Inner projections for two particles in a two-dimensional trap, with Lorentzian repulsion

Two particles in ℝ² have H = ½(p₁² + p₂² + r₁² + r₂²) + V in oscillator units, with V = 30/(0.25 + r²) at distance r. E is the second level with relative angular momentum 3 (as for polarized fermions) and an unexcited centre of mass.

Bounds are rounded outwards (lower ones down, upper ones up). Gaps come from the printed numbers.

Write the state as f(r) times the free r³ exp(−r²/4). On f, H = 5 + K + V, and means ⟨…⟩ have the weight r⁷ exp(−r²/2). Here Krᵏ = k rᵏ − k(k + 6) rᵏ⁻², so Kr² = −16 + 2r² and Kr³ = −27r + 3r³. Its levels are 0, 2, 4, 6, 8, … ⟨Krᵏ⟩ = 0 and ⟨r⟩ = μ = (35/16)√(π/2) ≈ 2.741625 give ⟨r²⟩ = 8, ⟨r³⟩ = 9μ, ⟨r⁴⟩ = 80, ⟨r⁵⟩ = 99μ, ⟨r⁶⟩ = 960, ⟨r⁷⟩ = 1287μ and ⟨r⁸⟩ = 13440.

Schwarz's inequality gives V ≥ |g⟩⟨g|/⟨g²/V⟩ for any g. Choosing g = (K − ε)f makes this weaker repulsion solvable: it lifts as many of K's levels above ε as the quadratic form G = ⟨fg⟩ + ⟨g²/V⟩ has negative directions. Try f = 1 − (1/8)r², with Kf = 2 − (1/4)r² and 1/V = (0.25 + r²)/30:
⟨f²⟩ = ⟨1 − (1/4)r² + (1/64)r⁴⟩ = 1 − 2 + 5/4 = 1/4
⟨(0.25 + r²)f²⟩ = ⟨1/4 + (15/16)r² − (63/256)r⁴ + (1/64)r⁶⟩ = 1/4 + 15/2 − 315/16 + 15 = 49/16.
So G = (49/480)(ε − 2)² − (1/4)(ε − 2), negative from 2.000 to 4.449. K's next level is 4, so this proves only E − 5 ≥ 4.

At ε = 5.079, two of three levels must be lifted:
f = 1 − 0.2553r² + 0.04651r³
g ≈ −0.9942 − 1.25577r + 0.786069r² − 0.0966943r³ (used unrounded)
⟨fg⟩ ≈ −0.1552
⟨g²/V⟩ ≈ 0.09023;
f = 1 − 0.5463r² + 0.1285r³
g = 3.6618 − 3.4695r + 1.6820577r² − 0.2671515r³
⟨fg⟩ ≈ −0.4671321
⟨g²/V⟩ ≈ 0.4670942.
G ≈ [[−0.06497, −3.32×10⁻⁷], [−3.32×10⁻⁷, −0.0000379]] is negative definite, so E − 5 ≥ 5.079. Bazley's projection on 2, 3, 4, 8 and 16 of K's eigenfunctions gives 4.000, 5.137, 5.1701, 5.172483 and 5.17250015.

Building f from the first n of 1, r², r³, …, with Rayleigh–Ritz in the same, encloses E − 5. Gaps are relative to V's shift of this level, about 3.17.
n | lower | upper | gap | time
3 | 5.07 | 5.43 | 11% | 20 ms
4 | 5.166 | 5.179 | 0.41% | 20 ms
6 | 5.172500297 | 5.172500336 | 1.2×10⁻⁶% | 20 ms
So 10.172500297 ≤ E ≤ 10.172500336.